Casimir bounds for a Heisenberg magnet on a graph of eleven sites and 15 bonds

Site i has spin sᵢ and spin vector Sᵢ (ħ = 1). Enclose the lowest eigenvalue E₀ of
  (a) H = S₁·S₂ + S₁·S₃ + S₂·S₄ + S₂·S₅ + S₃·S₅ + S₃·S₆ + S₄·S₇ + S₅·S₇ + S₅·S₈ + S₆·S₈ + S₇·S₉ + S₇·S₁₀ + S₈·S₁₀ + S₉·S₁₁ + S₁₀·S₁₁, with all spins 1
  (b) H = 2S₁·S₂ + S₁·S₃ + S₂·S₄ + 2S₂·S₅ + 2S₃·S₅ + S₃·S₆ + S₄·S₇ + S₅·S₇ + 2S₅·S₈ + S₆·S₈ + S₇·S₉ + S₇·S₁₀ + 2S₈·S₁₀ + 2S₉·S₁₁ + 2S₁₀·S₁₁, with all spins 1
  (c) H = S₁·S₂ + S₁·S₃ + 4S₂·S₄ + 3S₂·S₅ + 4S₃·S₅ + 3S₃·S₆ + 3S₄·S₇ + 3S₅·S₇ + 4S₅·S₈ + S₆·S₈ + 3S₇·S₉ + S₇·S₁₀ + S₈·S₁₀ + 3S₉·S₁₁ + S₁₀·S₁₁, with all spins 1/2

Bounds are rounded outwards (lower ones down, upper ones up). Percentages come from the rounded numbers as printed.

(a) Giving each term its own lowest eigenvalue, E₀ ≥ −30. Larger blocks can do better, and the addition of angular momenta solves some of them.

If the spins of two groups of sites add up to p ≥ q, the scalar product of their spin vectors is at least −q(p + 1). Allowing stars (a site with some of its neighbours), write H as the sum of the left sides in
  S₂·(S₁ + S₄ + S₅) ≥ −1·4 = −4
  S₃·(S₁ + S₅ + S₆) ≥ −4
  S₇·(S₄ + S₅ + S₉ + S₁₀) ≥ −1·5 = −5
  S₈·(S₅ + S₆ + S₁₀) ≥ −4
  S₁₁·(S₉ + S₁₀) ≥ −1·3 = −3
So E₀ ≥ −20. Allowing bipartite blocks (two groups with every bond between them) gains nothing.

For an upper bound, take the state with
  S₁ + S₅ + S₆ (spin 3) and S₂ + S₃ + S₈ (spin 3) coupled to spin 0, with scalar product −12
  S₄ + S₉ + S₁₀ (spin 3) and S₇ + S₁₁ (spin 2) coupled to spin 1 up, with scalar product −8 and ⟨S₄ᶻ⟩ = ⟨S₉ᶻ⟩ = ⟨S₁₀ᶻ⟩ = 2/3, ⟨S₇ᶻ⟩ = ⟨S₁₁ᶻ⟩ = −1/2
In a group of sites at its largest spin p, Sᵢ acts as sᵢ/p times the group's spin, and an inner bond gives sᵢsⱼ. The moments follow from a rule: if spins p and q are coupled to total spin S with Sᶻ = S, the first has the mean z component [S(S+1) + p(p+1) − q(q+1)]/(2S + 2). A bond between separate factors of the state gives ⟨Sᵢᶻ⟩⟨Sⱼᶻ⟩. This gives ⟨H⟩ = −4/3 − 4/3 − 4/3 − 4/3 − 4/3 − 4/3 − 4/3 − 4/3 − 4/3 − 4/3 − 4/3 − 4/3 = −16.

Hence −20 ≤ E₀ ≤ −16, a gap of 25% of the trial energy's depth below the spectrum's mean (at 0).

(b) Term by term, E₀ ≥ −44.

Allowing stars, write H as the sum of the left sides in
  S₁·S₂ ≥ −1·2 = −2
  S₈·S₁₀ ≥ −2
  S₂·(S₁ + S₄ + S₅) ≥ −4
  S₃·(S₁ + S₅ + S₆) ≥ −4
  S₅·(S₂ + S₃ + S₈) ≥ −4
  S₇·(S₄ + S₅ + S₉ + S₁₀) ≥ −5
  S₈·(S₅ + S₆ + S₁₀) ≥ −4
  2S₁₁·(S₉ + S₁₀) ≥ −2·1·3 = −6
The shared terms add up: 1 + 1 = 2 for S₁·S₂, S₈·S₁₀, S₂·S₅, S₃·S₅, S₅·S₈. So E₀ ≥ −31. Allowing bipartite blocks gains nothing.

For an upper bound, take the state with
  S₁ + S₄ + S₅ + S₆ (spin 4) and S₂ + S₃ (spin 2) coupled to spin 2 down, with scalar product −10 and ⟨S₁ᶻ⟩ = ⟨S₄ᶻ⟩ = ⟨S₅ᶻ⟩ = ⟨S₆ᶻ⟩ = −5/6, ⟨S₂ᶻ⟩ = ⟨S₃ᶻ⟩ = 2/3
  S₇ + S₈ + S₁₁ (spin 3) and S₉ + S₁₀ (spin 2) coupled to spin 1 up, with scalar product −8 and ⟨S₇ᶻ⟩ = ⟨S₈ᶻ⟩ = ⟨S₁₁ᶻ⟩ = 2/3, ⟨S₉ᶻ⟩ = ⟨S₁₀ᶻ⟩ = −1/2
This gives ⟨H⟩ = 2·(−5/4) − 5/4 − 5/4 + 2·(−5/4) + 2·(−5/4) − 5/4 + (−5/6)·(2/3) + (−5/6)·(2/3) + 2·(−5/6)·(2/3) + (−5/6)·(2/3) − 4/3 − 4/3 + 2·(−4/3) + 2·(−4/3) + 2·(−4/3) = −889/36 ≤ −24.6944.

Hence −31 ≤ E₀ ≤ −24.6944, a gap of 26% of the trial energy's depth below the spectrum's mean (at 0).

(c) Term by term, E₀ ≥ −27.

Allowing stars, write H as the sum of the left sides in
  S₂·S₄ ≥ −(1/2)·(3/2) = −3/4
  2S₃·S₆ ≥ −2·(1/2)·(3/2) = −3/2
  S₂·(S₁ + S₄) ≥ −(1/2)·2 = −1
  S₃·(S₁ + S₅ + S₆) ≥ −(1/2)·(5/2) = −5/4
  2S₄·(S₂ + S₇) ≥ −2·(1/2)·2 = −2
  S₅·(S₂ + S₃ + S₈) ≥ −5/4
  2S₅·(S₂ + S₃ + S₇ + S₈) ≥ −2·(1/2)·3 = −3
  S₇·(S₄ + S₅ + S₉ + S₁₀) ≥ −(1/2)·3 = −3/2
  S₈·(S₅ + S₆ + S₁₀) ≥ −5/4
  2S₉·(S₇ + S₁₁) ≥ −2
  S₁₁·(S₉ + S₁₀) ≥ −1
Here 1 + 1 + 2 = 4 for S₂·S₄, S₃·S₅; 2 + 1 = 3 for S₃·S₆, S₄·S₇, S₅·S₇, S₉·S₁₁; 1 + 2 = 3 for S₂·S₅, S₇·S₉; 1 + 2 + 1 = 4 for S₅·S₈. So E₀ ≥ −33/2 = −16.5. Allowing bipartite blocks gains nothing.

For an upper bound, take the state with
  S₃ + S₈ (spin 1) and S₅ + S₆ (spin 1) coupled to spin 0, with scalar product −2
  S₇ + S₁₁ (spin 1) and S₉ + S₁₀ (spin 1) coupled to spin 0, with scalar product −2
  the singlet S₂·S₄ = −3/4
  S₁ᶻ = 1/2
This gives ⟨H⟩ = 4·(−3/4) + 4·(−1/2) + 3·(−1/2) + 4·(−1/2) − 1/2 + 3·(−1/2) − 1/2 + 3·(−1/2) − 1/2 = −13.

Hence −16.5 ≤ E₀ ≤ −13, a gap of 27% of the trial energy's depth below the spectrum's mean (at 0). Numerically (uncertified) E₀ ≈ −14.6315, so the lower bound has 53% of the slack.